Freezing one spin at a time: a lower bound for a 12-site piece of the triangular lattice in the Hubbard model

The sites, with one orbital each, lie on a triangular grid:

 1   2   3   4
   5   6   7   8
     9  10
      11  12

The 22 nearest-neighbour bonds are 1–2–3–4, 5–6–7–8, 9–10–11–12, 1–5, 2–5, 2–6, 3–6, 3–7, 4–7, 4–8, 5–9, 6–9, 6–10, 7–10, 9–11 and 10–12. The Hamiltonian is H = −t Σ hᵢⱼ + U Σ nᵢ↑nᵢ↓, where hᵢⱼ = Σσ (c†ᵢσ cⱼσ + h.c.) hops along a bond. Here t = 1 and U = 4, so energies are in units of t.

We bound E₀, the lowest energy of this finite lattice model with 12 electrons, from below using only 12×12 matrices.

Bounds are rounded outwards (lower ones down, upper ones up), unless marked “about”. Gaps and percentages come from the printed numbers.

The one-electron levels are −4.137, −2.372, −2.207, −0.512, −0.373, 0.296, 0.841, 1, 1.537, 1.719, 2 and 2.208, so 12 free electrons close a shell below a gap of 0.545. Minimizing the one-body part and the interaction separately gives about −18.61. From above, the best determinant found, which breaks spin symmetry with |n↑ − n↓| up to 0.79, gives −7.498 and a Lanczos vector of spin 0 over 853,776 determinants gives E₀ ≤ −9.213, a correlation energy of 1.715.

Every multiplet has a state with six electrons of each spin. Write H = H↑ + H↓, where H↑ has the up spins' one-body terms and half of the interaction. The down electrons don't move in H↑ (a Falicov–Kimball model), so its minimum is found by freezing them on six sites, raising those by 2, and filling the lowest six levels. H↓ has the same minimum. There are 924 patterns, in 472 symmetry classes, and all were bounded in interval arithmetic in 0.01 s. These are the lowest eight and the highest two. A bond is cut if just one of its ends holds a frozen electron.

frozen on | equivalent patterns | bonds cut | moving electrons there | energy ≥
{2, 5, 6, 8, 10, 11} | 2 | 14 | 1.34 | −5.3518
{2, 4, 5, 6, 7, 11} | 2 | 15 | 1.30 | −5.3280
{3, 5, 6, 8, 10, 11} | 2 | 16 | 1.24 | −5.3197
{2, 4, 5, 7, 10, 11} | 1 | 16 | 1.30 | −5.3180
{2, 4, 6, 7, 9, 11} | 2 | 15 | 1.23 | −5.3121
{2, 4, 5, 7, 9, 10} | 2 | 15 | 1.30 | −5.3091
{2, 4, 5, 6, 7, 10} | 2 | 13 | 1.37 | −5.2524
{2, 4, 6, 7, 10, 11} | 2 | 14 | 1.24 | −5.2275
{1, 2, 3, 8, 9, 12} | 2 | 14 | 1.80 | −4.2492
{1, 4, 5, 8, 9, 11} | 2 | 10 | 1.96 | −4.2297

With {2, 5, 6, 8, 10, 11} frozen, the filled levels are −3.214, −1.772, −1.156, −0.185, 0.284 and 0.692, and the next is 1.883. Before rounding, the filled levels add up to the table's first energy, so E₀ ≥ 2×(−5.3518) = −10.7036. That closes 84% of the distance from −18.61 to the upper bound and leaves 87% of the correlation energy.

Nothing yet makes the frozen and the moving electrons share one density, as the two spins do at Sᶻ = 0 in any multiplet. Adding Σ wᵢ(nᵢ↑ − nᵢ↓) to H↑ and subtracting it from H↓ leaves H unchanged, and keeps the halves mirror images. A moving electron now pays wᵢ and a frozen one −wᵢ. The table gives mean densities per spin and site for the pattern above, each rounded on its own, and tuned values of w, with w₁ = 0.

equivalent sites | frozen | moving | trial state | w
1 | 0 | 0.77 | 0.52 | 0
2, 5 | 1 | 0.23 | 0.49 | −0.15
3, 9 | 0 | 0.74 | 0.52 | −0.05
4, 11 | 1/2 | 0.51 | 0.50 | −0.04
6 | 1 | 0.26 | 0.46 | −0.23
7, 10 | 1/2 | 0.51 | 0.50 | −0.18
8, 12 | 1/2 | 0.49 | 0.50 | −0.05

lowest patterns now | bonds cut | filled levels' sum ≥ | Σw over the pattern | energy ≥
{3, 5, 6, 8, 10, 11} | 16 | −5.8362 | −0.7 | −5.1362
{2, 4, 6, 7, 9, 11} | 15 | −5.8254 | −0.69 | −5.1354
{2, 3, 5, 8, 10, 11} | 16 | −5.7544 | −0.62 | −5.1344
{1, 3, 6, 8, 10, 11} | 16 | −5.6823 | −0.55 | −5.1323
{1, 4, 6, 7, 9, 11} | 15 | −5.6718 | −0.54 | −5.1318
{1, 3, 4, 8, 9, 10} | 14 | −5.4991 | −0.37 | −5.1291

So E₀ ≥ 2×(−5.1362) = −10.2724, and the gap shrinks by 29%, to 62% of the correlation energy. For other U and electron numbers N the same steps give:

U | N | a lowest pattern at w = 0 | bonds cut | E₀ ≥ | with tuned w | E₀ ≤ (determinant)
−4 | 12 | {1, 3, 8, 9, 10, 11} | 14 | −34.704 | −34.420 | −32.058
0.5 | 12 | {2, 4, 5, 6, 7, 10} | 13 | −17.282 | −17.166 | −17.093
2 | 12 | {2, 5, 6, 8, 10, 11} | 14 | −13.934 | −13.549 | −12.560
8 | 12 | {3, 5, 6, 8, 10, 11} | 16 | −7.086 | −6.687 | −3.919
16 | 12 | {3, 5, 6, 8, 10, 11} | 16 | −3.996 | −3.781 | −1.991
4 | 6 | {1, 8, 12} | 6 | −16.078 | −15.329 | −14.345
4 | 8 | {1, 4, 6, 8} | 11 | −15.484 | −15.364 | −13.697
4 | 10 | {1, 4, 6, 7, 11} | 15 | −13.997 | −13.761 | −11.397
4 | 14 | {3, 4, 5, 6, 7, 9, 10} | 9 | −5.055 | −4.290 | −1.603
4 | 16 | {2, 3, 4, 5, 6, 7, 9, 10} | 7 | 2.553 | 3.718 | 5.806
4 | 18 | {1, 2, 3, 4, 5, 6, 7, 9, 10} | 5 | 12.720 | 13.335 | 14.524